Barta's bound for the Heisenberg model on a 12-site fragment of the honeycomb lattice

For 12 spins 1/2, H = Σ Sᵢ·Sⱼ over 13 bonds: 1–2, 1–3, 2–4, 3–5, 4–6, 5–6, 5–7, 6–8, 7–9, 8–10, 9–10, 9–11, 10–12. Bound the lowest energy E with total Sᶻ = 0, and the step from E to the lowest energy with Sᶻ = 1.

Bounds are rounded outwards (lower ones down, upper ones up) unless marked “about”. Errors and the step's range come from the printed bounds.

Rotating the sublattice {1,4,5,8,9,12} by π about z (Marshall) makes every exchange element −1/2, so E ≥ min Hψ/ψ for any ψ > 0 on the 924 configurations with 6 spins down. By Lieb–Mattis the ground state has spin (6 − 6)/2 = 0, so E is its energy. If a counts antiparallel bonds, ψ = 1 has Hψ/ψ = 3.25 − a. As a is at most 13 and averages 13×2×6×6/(12×11) = 78/11, −9.75 ≤ E ≤ −3.840.

Take ψ = tᵃ with t = 1.37. Exchanging an antiparallel bond's spins adds −½t^(the change in a) to the diagonal energy. The worst configuration at each a:
a | configurations | down spins of the worst | Hψ/ψ
13 | 2 | {2,3,6,7,10,11} | −3.25 − ½(5t⁻² + 6t⁻³ + 2t⁻⁴) ≥ −6.033
11 | 18 | {2,3,6,7,9,10} | −2.25 − ½(t² + 1 + 2t⁻¹ + 3t⁻² + 3t⁻³ + t⁻⁴) ≥ −5.943
10 | 54 | {2,3,5,6,10,11} | −1.75 − ½(t³ + 2 + 2t⁻¹ + 4t⁻² + t⁻³) ≥ −6.026
9 | 116 | {2,3,5,8,10,11} | −1.25 − ½(2t + 6 + t⁻²) ≥ −5.887
8 | 192 | {2,3,7,8,9,10} | −0.75 − ½(t³ + 2t² + t + 1 + t⁻¹ + 2t⁻²) ≥ −5.996
7 | 212 | {2,3,5,6,8,11} | −0.25 − ½(2t³ + t² + t + 1 + 2t⁻²) ≥ −5.478
6 | 148 | {1,2,7,8,9,10} | 0.25 − ½(2t³ + 4t²) ≥ −6.076
5 | 118 | {1,3,5,6,8,11} | 0.75 − ½(3t³ + 2t²) ≥ −4.984
4 | 56 | {1,2,4,7,9,11} | 1.25 − ½(t⁴ + 2t³ + t²) ≥ −4.022
3 | 6 | {1,3,5,7,9,11} | 1.75 − ½(2t⁴ + t²) ≥ −2.712
2 | 2 | {1…6} | 2.25 − ½(2t³) ≥ −0.322
So E ≥ −6.076. Raising t worsens the row a = 6, and lowering it a = 13. Numerically, those values of a hold 1.1% and 17% of the true state's weight.

For comparison, H is the sum of the stars of 1, 2 and 3 bonds around {1,4,5,8,9,12}, with the minima −(1 + 2)/4, −(2 + 2)/4 and −(3 + 2)/4, so E ≥ −0.75 − 3×1 − 2×1.25 = −6.25.

The eigenvector certifies −5.45783 ≤ E ≤ −5.45782. Barta's and Rayleigh's bounds, each optimized, with parameters counted after symmetry and errors relative to that upper end:
  tᵃ (1 parameter): −6.047 (11%) and −5.241 (4.0%)
  a factor per bond (8 parameters): −5.883 (7.8%) and −5.334 (2.3%)
  + pairs at distance 2 (17 parameters): −5.747 (5.3%) and −5.380 (1.4%)
  + all pairs (30 parameters, 0.1 s): −5.620 (3.0%) and −5.439 (0.34%)
Rayleigh's best t is about 1.582, and at its unrounded value Barta's bound is about −8.7.

With 5 spins down, such functions give [−5.4, −5.167]. So by them alone the singlet–triplet gap lies between −5.4 + 5.439 = 0.039 and −5.167 + 5.62 = 0.453. That sector's eigenvector certifies [−5.19018, −5.19017], and the two eigenvectors narrow the difference to [0.26764, 0.26766].